A particle in a polyomino of 21 squares

· · · · A · ·
· · B C D E ·
· F G H I J ·
· K L M N O P
Q R S T U · ·

A to U are unit squares. Bound the lowest eigenvalue λ of the continuum −∇² in the lettered region, with ψ = 0 on its walls. Then bound the probabilities of some well-occupied squares.

Bounds, including those on probabilities, are rounded outwards (lower ones down, upper ones up). Gaps and the probabilities' ranges come from the printed bounds.

Enlarging the region lowers λ, so the enclosing 7×5 box gives λ ≥ π²(1/49 + 1/25) ≥ 0.5962. Rounding it into a disc of the same area 21 also lowers it (Faber–Krahn), so λ ≥ 2.4048²π/21 ≥ 0.8651. Along a wall-to-wall chord of length ℓ, the kinetic energy is at least π²/ℓ² per unit probability. Summed over the axis-parallel chords through a point, 1/ℓ² is 1/36 + 1/25 = 61/900 in N; 1/25 + 1/25 = 2/25 in I and U; 1/36 + 1/16 = 13/144 in L and M; 1/25 + 1/16 = 41/400 in D, G, H, S and T; 1/16 + 1/16 = 1/8 in B and C; 1/36 + 1/9 = 5/36 in K and O; and no less in A, E, F, J, P, Q and R. So λ ≥ 61π²/900 ≥ 0.6689.

The inscribed 4×3 rectangle BCDEGHIJLMNO gives λ ≤ 25π²/144 ≤ 1.714. A better trial state mixes the normalized ground states of three rectangles, each extended by zero: u₁ on BCDEGHIJLMNO (4×3, level 1.714), u₂ on FGHIKLMNRSTU (4×3, level 1.714) and u₃ on FGHIJKLMNO (5×2, level 2.863). Where they overlap, (∫uᵢuⱼ, ∫∇uᵢ·∇uⱼ) is (0.460, 0.163) for u₁u₂; (0.754, 1.12) for u₁u₃ and u₂u₃. These are rounded to the safe side, and ψ = 5u₁ + 5u₂ − u₃ has ∫ψ² ≥ 58.92 and ∫|∇ψ|² ≤ 74.313, so λ ≤ 1.262.

Hersch's method gives each shared edge its own number p, and adds p∫ψ² over that edge to the energy on one side and −p∫ψ² on the other, which changes nothing in total. Each square then separates into intervals with these Robin coefficients at their ends (∞ at walls), and λ is at least the lowest square's level. The table gives each interval's two coefficients and its ground state, with rounded constants and coordinates measured within the square, and adds up the exact levels, each rounded down.

square | x ends: ground state | y ends: ground state | level ≥
A | (∞, ∞): sin(πx) | (−2.98, ∞): sinh(2.96(1−y)) | 9.869 − 8.787 = 1.082
B | (∞, −0.39): sin(1.27x) | (−1.17, ∞): sinh(0.726(1−y)) | 1.622 − 0.528 = 1.094
C | (0.39, −0.07): cos(0.514x − 0.65) | (−0.71, ∞): sin(0.906(1−y)) | 0.264 + 0.821 = 1.085
D | (0.07, 1.04): cos(0.922x − 0.076) | (−0.64, 2.98): sin(0.491(1−y) + 0.16) | 0.849 + 0.241 = 1.090
E | (−1.04, ∞): sinh(0.348(1−x)) | (−0.56, ∞): sin(1.10(1−y)) | −0.121 + 1.209 = 1.088
F | (∞, −1.32): sinh(1.01x) | (−0.17, ∞): sin(1.45(1−y)) | −1.024 + 2.115 = 1.091
G | (1.32, −0.34): sin(0.631x + 0.45) | (−0.1, 1.17): cos(0.833y + 0.12) | 0.397 + 0.693 = 1.090
H | (0.34, 0.18): cos(0.702x − 0.45) | (0.02, 0.71): cos(0.771y − 0.026) | 0.492 + 0.593 = 1.085
I | (−0.18, 0.81): cos(0.631x + 0.28) | (0.14, 0.64): cos(0.827y − 0.17) | 0.398 + 0.683 = 1.081
J | (−0.81, ∞): sin(0.741(1−x)) | (0.06, 0.56): cos(0.734y − 0.082) | 0.548 + 0.538 = 1.086
K | (∞, −0.85): sin(0.661x) | (0.55, 0.17): cos(0.806y − 0.60) | 0.436 + 0.650 = 1.086
L | (0.85, −0.22): cos(0.604x − 0.95) | (0.76, 0.1): cos(0.848y − 0.73) | 0.364 + 0.719 = 1.083
M | (0.22, 0.29): cos(0.699x − 0.31) | (0.79, −0.02): cos(0.771y − 0.80) | 0.488 + 0.595 = 1.083
N | (−0.29, 1.23): sin(0.664(1−x) + 0.50) | (1.2, −0.14): cos(0.807y − 0.98) | 0.440 + 0.651 = 1.091
O | (−1.23, 2.98): sinh(1.12(1−x) + 0.39) | (∞, −0.06): sin(1.53y) | −1.244 + 2.345 = 1.101
P | (−2.98, ∞): sinh(2.96(1−x)) | (∞, ∞): sin(πy) | −8.787 + 9.869 = 1.082
Q | (∞, −2.98): sinh(2.96x) | (∞, ∞): sin(πy) | −8.787 + 9.869 = 1.082
R | (2.98, −0.81): sinh(0.377x + 0.13) | (∞, −0.55): sin(1.11y) | −0.143 + 1.234 = 1.091
S | (0.81, −0.18): cos(0.631x − 0.91) | (∞, −0.76): sin(0.828y) | 0.398 + 0.686 = 1.084
T | (0.18, 0.35): cos(0.708x − 0.25) | (∞, −0.79): sin(0.777y) | 0.501 + 0.604 = 1.105
U | (−0.35, ∞): sin(1.31(1−x)) | (∞, −1.2): sinh(0.790y) | 1.715 − 0.625 = 1.090

Hence λ ≥ 1.081, set by I. Subdividing tightens this. Each row below uses the optimal p on its grid for the lower bound, and Rayleigh–Ritz with piecewise biquadratic functions for the upper one. Graded parts grow as 1:3:5:… from both ends.

parts per side | numbers p | functions | lower | upper | gap/upper | time
1 | 30 | 61 | 1.087 | 1.141 | 4.7% | 6 ms
2 equal | 144 | 289 | 1.105 | 1.135 | 2.6% | 20 ms
4 equal | 624 | 1249 | 1.118 | 1.133 | 1.3% | 50 ms
8 equal | 2592 | 5185 | 1.1251 | 1.1312 | 0.54% | 0.2 s
8 graded | 2592 | 5185 | 1.1275 | 1.1307 | 0.28% | 0.2 s
16 graded | 10560 | 21121 | 1.12969 | 1.13059 | 0.080% | 1.3 s

The certificate's 1.081 closes 81% of the gap between Faber–Krahn's 0.8651 and the upper bound 1.13059.

Add a potential ±v where the ground state has probability P. As a trial state it gives λ(±v) ≤ λ ± vP, so with λ ≤ 1.13059, Hersch's lower bounds on λ(+v) and λ(−v) confine P.

place | v | λ(+v) ≥ | λ(−v) ≥ | proved range of P | best trial state
H | 0.2 | 1.16324 | 1.09325 | 16.3% to 18.7% | 17.5%
M | 0.2 | 1.16225 | 1.09421 | 15.8% to 18.2% | 17.0%
I | 0.2 | 1.15262 | 1.10362 | 11.0% to 13.5% | 12.2%
L | 0.2 | 1.15053 | 1.10578 | 9.9% to 12.5% | 11.2%